Frustrating spins 1/2 on a 13-site fragment of the triangular lattice

All 13 sites have spin s = 1/2. H = Σ J Sᵢ·Sⱼ over 24 bonds:
J = 2 on 1–2, 1–4, 2–3, 3–5, 9–11, 10–13, 11–12, 12–13
J = −1 on 4–6, 5–8, 6–7, 6–9, 7–8, 8–10
J = x on 2–4, 2–5, 4–5, 4–7, 5–7, 7–9, 7–10, 9–10, 9–12, 10–12
As x rises from 0, bound the first point x* at which the ground state's total spin changes.

Bounds are rounded outwards (lower ones down, upper ones up), and the intercepts and slopes of the states' lines are rounded up. Percentages come from the printed bounds.

Write H = A + xB. For x ≤ 0, Lieb–Mattis applies to the sublattices {1,3,11,13} and {2,4…10,12}, of spins 4×1/2 = 2 and 9×1/2 = 9/2, so S = 5/2. Let E be the lowest energy with S = 5/2, and F that of the other 6 sectors. Certified diagonalization (0.2 s) gives, at x = 0:
S | multiplets | energy ≥ | slope ⟨B⟩ ≤
1/2 | 429 | −7.988 | 0.956
3/2 | 572 | −8.398 | 1.249
5/2 | 429 | −8.842 | 1.847
7/2 | 208 | −6.777 | 1.929
9/2 | 65 | −4.677 | 1.992
11/2 | 12 | −1.092 | 2.250
The one sector left out has energy ≥ 2.499.

Split B into solvable pieces, with S(…) summing spins:
  S₇·S(4,5,9,10) ≥ −(1/2)×(2 + 1) = −1.5
  0.5 S(2,4,5)² ≥ 0.5×(1/2)×(3/2) = 0.375; likewise S(9,10,12)²
Subtract the squares' s(s+1) terms, 3×0.75 = 2.25. So B ≥ −1.5 + 2×0.375 − 2.25 = −3. By Weyl, F ≥ −8.398 − 3x while E's state at x = 0 gives E ≤ −8.841 + 1.847x, so x* ≥ 0.443/4.847 ≥ 0.0913.

E and F are concave, so they lie above their chords and below their states' lines ⟨A⟩ + x⟨B⟩. The spin holds while one of E's lines is under F's chords, and has changed once one of F's lines is under E's chords. A coarse scan first finds the spin changed at x = 0.5, so start there.
x = 0.5: E ≥ −8 with line −8.738 + 1.477x, and F ≥ −8.091 (S = 3/2) with line −8.131 + 0.084x.
  −8.738 + 1.477x minus F's chord is −0.34 at 0 and 0.0915 at 0.5, so x* ≥ 0.5×0.34/0.4315 ≥ 0.393.
  −8.131 + 0.084x minus E's chord is 0.711 at 0 and −0.089 at 0.5, so x* ≤ 0.5×0.711/0.8 ≤ 0.445.
x = 0.42: E ≥ −8.122 with line −8.774 + 1.556x, and F ≥ −8.099 (S = 3/2) with line −8.154 + 0.133x.
  [0, 0.42] is safe: at worst, at 0.42, −8.120 < −8.099.
  −8.774 + 1.556x minus F's chord is −0.02148 at 0.42 and 0.095 at 0.5, so x* ≥ 0.42 + 0.08×0.02148/0.11648 ≥ 0.4347.
  −8.154 + 0.133x minus E's chord is 0.02386 at 0.42 and −0.0875 at 0.5, so x* ≤ 0.42 + 0.08×0.02386/0.11136 ≤ 0.4372.
x = 0.438: E ≥ −8.0935 with line −8.7675 + 1.539x, and F ≥ −8.0967 (S = 3/2) with line −8.1495 + 0.1208x.
  −8.7675 + 1.539x minus F's chord is −0.02212 at 0.42 and 0.003282 at 0.438, so x* ≥ 0.42 + 0.018×0.02212/0.025402 ≥ 0.4356.
  −8.1495 + 0.1208x minus E's chord is 0.023236 at 0.42 and −0.0030896 at 0.438, so x* ≤ 0.42 + 0.018×0.023236/0.0263256 ≤ 0.4359.

So 0.4356 ≤ x* ≤ 0.4359. The width is 0.069% of the lower end, and Weyl's bound reached 21% of that end. To first order in x, S = 3/2 would cross at (−8.398 + 8.842)/(1.847 − 1.249) ≈ 0.742. Classical spins start to cant near 0.333. Further diagonalization finds a ground state with S = 3/2 at x = 0.437 and 0.5; S = 1/2 at x = 1, 1.5, 2, 3, 5 and 10.